The first gap of a non-separable two-dimensional optical lattice, without searching the zone

An atom in the infinite continuum has H = −(∂x² + 0.75∂y²) + V, of period 2π in each coordinate, with

V = −0.8 C₁ − 0.6 C₂ − 0.2 C₃
C₁ = cos x
C₂ = cos y
C₃ = cos x cos y

All quantities are dimensionless, and Eₙ(k) is the nth Bloch level. Bound Δ = min E₂(k) − max E₁(k).

Bounds are rounded outwards (lower ones down, upper ones up). Percentages and bounds on Δ come from the printed numbers.

First compare with separable potentials. For factors in [−1, 1], a product falls short of 1 by at most the sum of their shortfalls, and is at most the mean of their squares. Both bounds are exact at the origin:

−1 + cos x + cos y ≤ C₃ ≤ 1/2 + (1/4) cos 2x + (1/4) cos 2y
V ≥ V₋ = −0.1 − 0.8 cos x − 0.05 cos 2x − 0.6 cos y − 0.05 cos 2y
V ≤ V₊ = 0.2 − cos x − 0.8 cos y

Their bands are sums of one-dimensional bands, whose edges are periodic or antiperiodic levels. Leaving out the constants:

axis | V₋: band 1 starts above | V₋: band 2 starts above | V₊: band 1 ends below
x | −0.269 | 0.564 | −0.347
y | −0.204 | 0.425 | −0.294

So E₁ ≤ 0.2 − 0.347 − 0.294 = −0.441 and, exciting along y, E₂ ≥ −0.1 − 0.269 + 0.425 = 0.056. That proves Δ ≥ 0.497.

Next put walls at x, y = ±π. Every Bloch state is allowed by free (Neumann) walls, and every state within hard (Dirichlet) walls obeys any Bloch condition. So at all k, E₂ is at least the second free level N₂, and E₁ at most the first hard level D₁. The box's states separate by parity. Term by term, V ≥ v = −(0.8×1 + 0.6×1 + 0.2×1) = −1.6.

The factor cosⁿ(x/2) vanishes on the walls, and has ⟨−∂x²⟩ = n²/(8n − 4) and ⟨cos hx⟩ = n!²/[(n − h)!(n + h)!]. The product with n = 2 and 2 has kinetic energy 1/3 + 1/4, and ⟨C₁⟩ = 2/3, ⟨C₂⟩ = 2/3 and ⟨C₃⟩ = 4/9. So D₁ ≤ −0.438.

N₂ is the least of the second all-even free level and the other parities' lowest ones. To see how one is bounded, take the lowest that is odd only in y.

function | kinetic energy t | mean square
f₁ = sin(y/2) | 0.1875 | 1/2
f₂ = cos x sin(y/2) | 1.1875 | 1/4
f₃ = sin(3y/2) | 1.6875 | 1/2
f₄ = cos x sin(3y/2) | 2.6875 | 1/4
f₅ = cos 2x sin(y/2) | 4.1875 | 1/4
f₆ = cos 2x sin(3y/2) | 5.6875 | 1/4

C₁f₁ = f₂
C₂f₁ = −(1/2) f₁ + (1/2) f₃
C₃f₁ = −(1/2) f₂ + (1/2) f₄
Vf₁ = 0.3 f₁ − 0.7 f₂ − 0.3 f₃ − 0.1 f₄
C₁f₂ = (1/2) f₁ + (1/2) f₅
C₂f₂ = −(1/2) f₂ + (1/2) f₄
C₃f₂ = −(1/4) f₁ + (1/4) f₃ − (1/4) f₅ + (1/4) f₆
Vf₂ = −0.35 f₁ + 0.3 f₂ − 0.05 f₃ − 0.3 f₄ − 0.35 f₅ − 0.05 f₆

Orthogonal to f₁ and f₂, H ≥ t + v ≥ 1.6875 − 1.6 = 0.0875. So E = −0.15 is a lower bound if the Schur complement of H − E on f₁ and f₂ is nonnegative. Each other function lowers that by at most the product of its couplings over t + v − E, which leaves 1/2 × [[a, b], [b, c]], with
a = 0.6375 − 0.09/0.2375 − 0.005/1.2375 ≥ 0.254
c = 0.81875 − 0.0025/0.2375 − 0.045/1.2375 − 0.06125/2.7375 − 0.00125/4.2375 ≥ 0.749
|b| = |−0.35 − 0.015/0.2375 − 0.015/1.2375| ≤ 0.426
As a > 0 and ac ≥ b², this level is at least −0.15. That is no better than the 0.056 from V₋.

In large bases of sines and cosines, Ritz's method and a Schur complement, with V ≥ −1.6 on the omitted functions, give:

walls | first function | its energy | lowest level | second level
free | 1 | 0 | [−0.525, −0.524] | [0.683, 0.684]
free | sin(y/2) | 0.4875 | [0.17621, 0.17622] | –
free | sin(x/2) | 0.65 | [0.380, 0.381] | –
free | sin(x/2) sin(y/2) | 1.0875 | [0.955, 0.956] | –
hard | cos(x/2) cos(y/2) | −0.3125 | [−0.46398, −0.46397] | –

So N₂ ≥ 0.17621, from the sin(y/2) level, D₁ ≤ −0.46397, and Δ ≥ 0.64018. Conversely, E₂ ≤ 0.17622 at k = (0, 1/2) and E₁ ≥ −0.46398 at (1/2, 1/2), so Δ ≤ 0.64020. Reflected in the walls, a box's states are Bloch states, and here the walls lose nothing within the precision. Smaller bases, with at least one function for each level, fall short of that upper bound on Δ as follows.

kinetic energy up to | free functions | N₂ ≥ | D₁ ≤ | Δ ≥ | relative shortfall | time
1 | 7 | −0.66 | −0.31 | −0.35 | 155% | 10 ms
2.5 | 13 | 0.102 | −0.455 | 0.557 | 13% | 18 ms
5 | 24 | 0.1754 | −0.4627 | 0.6381 | 0.33% | 8 ms
10 | 44 | 0.17621 | −0.46397 | 0.64018 | 0.0031% | 10 ms

Moving one pair of walls to 0 and 2π gives N₂ ≥ −0.489 and D₁ ≤ 0.42 for x; N₂ ≥ −0.5 and D₁ ≤ 0.227 for y. Each of these fails to separate the bands.